Ground state of 28 particles with the Coulomb repulsion 1/r in a hard-walled disc

28 identical classical particles are confined to the disc ρ ≤ 1 in 2 dimensions. Each of the 378 pairs adds v = 1/r, with r the straight-line distance. Enclose the lowest energy E₀ over all configurations.

Bounds, including the cost of any other n, are rounded outwards (lower ones down, upper ones up). Gaps come from the printed bounds.

The tangent in r² at r = 1.44 gives v ≥ 1.0416 − 0.16745r² (rounded outwards). All points lie in a ball of squared radius 1, so Σ_pairs r² ≤ 784, and E₀ ≥ 262. A regular 28-gon at ρ = 1 has the distances 0.224, 0.445, 0.661, 0.868, 1.064, 1.247, 1.414, 1.564, 1.693, 1.802, 1.888, 1.95, 1.987, 2. Unrounded, they give v = 4.466, 2.247, 1.514, 1.152, 0.9398, 0.8019, 0.7071, 0.6395, 0.5905, 0.5550, 0.5297, 0.5129, 0.5032, 0.5000, so E₀ ≤ 431.5.

The best of 600 numerical descents (2-fold rotation symmetry), with its particles grouped by ρ, and with distances and energies from the unrounded positions:
particles | ρ | azimuths φ (°) | nearest r | Σv within
6 | 0.495 | 15 75 135 195 255 315 | 0.495 | 22.143
22 | 1 | 0 16 33 49 65 82 98 115 131 147 164 180 196 213 229 245 262 278 295 311 327 344 | 0.284 | 247.764
Pairs between rows add 141.438. The total, verified and rounded up, gives E₀ ≤ 411.345.

Let K(x, x′) = Σ_m K_m(ρ, ρ′) cos m(φ − φ′). If each K_m is a positive semidefinite form in a few functions of ρ, then Σ_ij K, with i = j included, is a sum of squares. Subtracting it and sharing the one-body terms among the pairs gives E₀ ≥ 378 min [v − 2K(x, x′) + W(x) + W(x′)] with W = −K(x, x)/27. With functions adapted to the trial configuration above, a semidefinite program picks K at sampled positions, and the minimum is then bounded rigorously on small cells that cover all positions. Its dual, the relaxed optimum, is a pair distribution that no configuration need have. The table gives its (uncertified) particle count and mean ρ in zones cut midway between the rows above. Gaps are relative to 28a|v′(a)| = 98.6, with a = 0.284 the median nearest distance.
functions for m = 0, 1, … | relaxed optimum | lower bound | gap | seconds
4 2 2 1 1 | 0.05 at 0.38, 27.95 at 1 | 352.8 | 59% | 4.6
5 3 2 2 2 1 1 1 1 | 3.29 at 0.4, 24.71 at 1 | 392.5 | 19% | 4.9
6 5 4 4 3 3 2 2 2 1 1 1 1 | 4.46 at 0.43, 23.54 at 1 | 406.59 | 4.8% | 5.7
8 7 6 6 5 5 4 4 4 3 3 2 2 2 1 1 1 1 1 1 | 5.51 at 0.48, 22.49 at 1 | 411.124 | 0.22% | 11
11 9 9 8 8 7 7 6 6 6 5 5 4 4 4 3 3 2 2 2 2 1 1 1 1 1 1 | 5.58 at 0.48, 22.42 at 1 | 411.182 | 0.17% | 29

A harmonic costs nothing on a thin ring where its own sum vanishes. On the trial's largest row, the unrounded angles give Σ_ij cos m(φ − φ′) = 0, 0, 0, 5×10⁻⁹, 0, 0.01, 0, 0, 0, 8×10⁻⁶, 0, 6×10⁻⁶, 0, 0 for m = 1 to 14. Of the best kernel's gap of 0.163 (with shares from unrounded values), 25% is the trial's Σ_ij K, led by m = 0 (24%). Passing from sampled positions to whole cells loses 58%, and the rest is pairs above the minimum.

The number n of particles with ρ < 0.75 is 6 in the trial and 5.58 in the best kernel's relaxed optimum. Once n is fixed, pairs with two, one or no particles there can have separate minima. For n = 6 a new kernel gives 15 × 1.076867 + 132 × 1.103496 + 231 × 1.079972 ≥ 411.288. One more kernel is made for n = 0 to 5 together and one for n = 7 to 28 together (57 s in all), and each n takes the best bound from any kernel, the earlier ones included:
n | E, at least
0 to 3 | 412.443
4 | 411.972
5 | 411.360
6 | 411.288
7 | 411.811
8 | 412.727
9 to 28 | 413.691
Every ground state thus has n = 6, and any other n costs at least 0.015 more. In all, 411.288 ≤ E₀ ≤ 411.345, a gap of 0.058% against the tangent's 151%.